Shooting with a truncated series for a linear-plus-quadratic potential in three dimensions

(a) A particle in three dimensions has H = −∇² + V with V = r²/5 + r/2 (ħ²/2m = 1). E₀ is its lowest energy with angular momentum ℓ = 1. Enclose E₀ with a few terms of a Taylor series.
(b) As in (a), with V = r²/5 + 2r.

Bounds are rounded outwards (lower ones down, upper ones up). Gaps and percentages come from the rounded numbers as printed.

(a) Writing ψ = rYf(r), with Y a spherical harmonic, makes f a radial function in 5 dimensions, with ∇²f = f″ + 4f′/r and weight r⁴.

Solve (H − E)Pφ = 0 by a series P = Σcₙrⁿ with c₀ = 1, and cut it off, leaving (H − E)Pφ = Rφ. If P > 0 and R ≥ 0, Barta's inequality gives E₀ ≥ E. If R ≤ 0 up to a first zero of P, then Pφ cut off there is a trial state, and E₀ ≤ E.

With E = 8/3 and φ = e^(−3r/2), n(n + 3)cₙ = (3n + 3)cₙ₋₁ − (59/12)cₙ₋₂ + (1/2)cₙ₋₃ + (1/5)cₙ₋₄. So c₁ = 6/4 = 3/2 and c₂ = (27/2 − 59/12)/10 = 103/120. Stopping there,
  P = 103r²/120 + 3r/2 + 1 > 0
  R = 103r⁴/600 + 35r³/48 − 4709r²/1440 + 137r/40 = r(r − 3/2)²(103r/600 + 1493/1200) + 137r²/1800 + 1001r/1600 ≥ 0
so E₀ ≥ 8/3 > 2.66.

With E = 15/4 and φ = e^(−3r/2), n(n + 3)cₙ = (3n + 3)cₙ₋₁ − 6cₙ₋₂ + (1/2)cₙ₋₃ + (1/5)cₙ₋₄. So c₁ = 6/4 = 3/2, c₂ = (27/2 − 6)/10 = 3/4, c₃ = (9 − 9 + 1/2)/18 = 1/36 and c₄ = (5/12 − 9/2 + 3/4 + 1/5)/28 = −47/420. Stopping there,
  P(5) = 1 + 15/2 + 75/4 + 125/36 − 5875/84 < 0
  −R = 47r⁶/2100 + 127r⁵/2520 − 421r⁴/504 + 253r³/168 = r³(r − 5/2)²(47r/2100 + 47/1260) + (1/8)r³(r − 265/84)² + 541r³/18816 ≥ 0 up to r = 5
so E₀ ≤ 15/4 = 3.75.

So 2.66 ≤ E₀ ≤ 3.75, a gap of 33% of the height above the bottom of the well. Numerically (uncertified) E₀ ≈ 3.297. On the same scale the lower bound misses it by 19%, and the upper by 14%.

(b) With E = 16/3 and φ = e^(−2r), n(n + 3)cₙ = (4n + 4)cₙ₋₁ − (28/3)cₙ₋₂ + 2cₙ₋₃ + (1/5)cₙ₋₄. So c₁ = 8/4 = 2 and c₂ = (24 − 28/3)/10 = 22/15. Stopping there,
  P = 22r²/15 + 2r + 1 > 0
  R = 22r⁴/75 + 10r³/3 − 427r²/45 + 34r/5 = (182329/55080)r(r − 612/427)² + 22r⁴/75 + 1271r³/55080 ≥ 0
so E₀ ≥ 16/3 > 5.33.

With E = 7 and φ = e^(−3r/2), n(n + 3)cₙ = (3n + 3)cₙ₋₁ − (37/4)cₙ₋₂ + 2cₙ₋₃ + (1/5)cₙ₋₄. So c₁ = 6/4 = 3/2, c₂ = (27/2 − 37/4)/10 = 17/40 and c₃ = (51/10 − 111/8 + 2)/18 = −271/720. Stopping there,
  P(4) = 1 + 6 + 34/5 − 1084/45 < 0
  −R = 271r⁵/3600 + 601r⁴/900 − 13339r³/2880 + 3061r²/480 = r²(r − 5/2)²(271r/3600 + 2431/2400) + (1/32)r²(r − 3/5)² + 337r²/9600 ≥ 0 up to r = 4
so E₀ ≤ 7.

With E = 19/3 and φ = e^(−2r), n(n + 3)cₙ = (4n + 4)cₙ₋₁ − (31/3)cₙ₋₂ + 2cₙ₋₃ + (1/5)cₙ₋₄. So c₁ = 8/4 = 2, c₂ = (24 − 31/3)/10 = 41/30, c₃ = (328/15 − 62/3 + 2)/18 = 8/45 and c₄ = (32/9 − 1271/90 + 4 + 1/5)/28 = −191/840. Stopping there,
  P(4) = 1 + 8 + 328/15 + 512/45 − 6112/105 < 0
  −R = 191r⁶/4200 + 2641r⁵/6300 − 37529r⁴/12600 + 3932r³/945 = r³(r − 5/2)²(191r/4200 + 8147/12600) + r³(517/4320 − 1501r/50400) ≥ 0 up to r = 4
so E₀ ≤ 19/3 < 6.34.

So 5.33 ≤ E₀ ≤ 6.34, a gap of 17% of the height above the bottom of the well. Numerically (uncertified) E₀ ≈ 5.969. On the same scale the lower bound misses it by 11%, and the upper bounds 7.00 and 6.34 by 17% and 6.2%.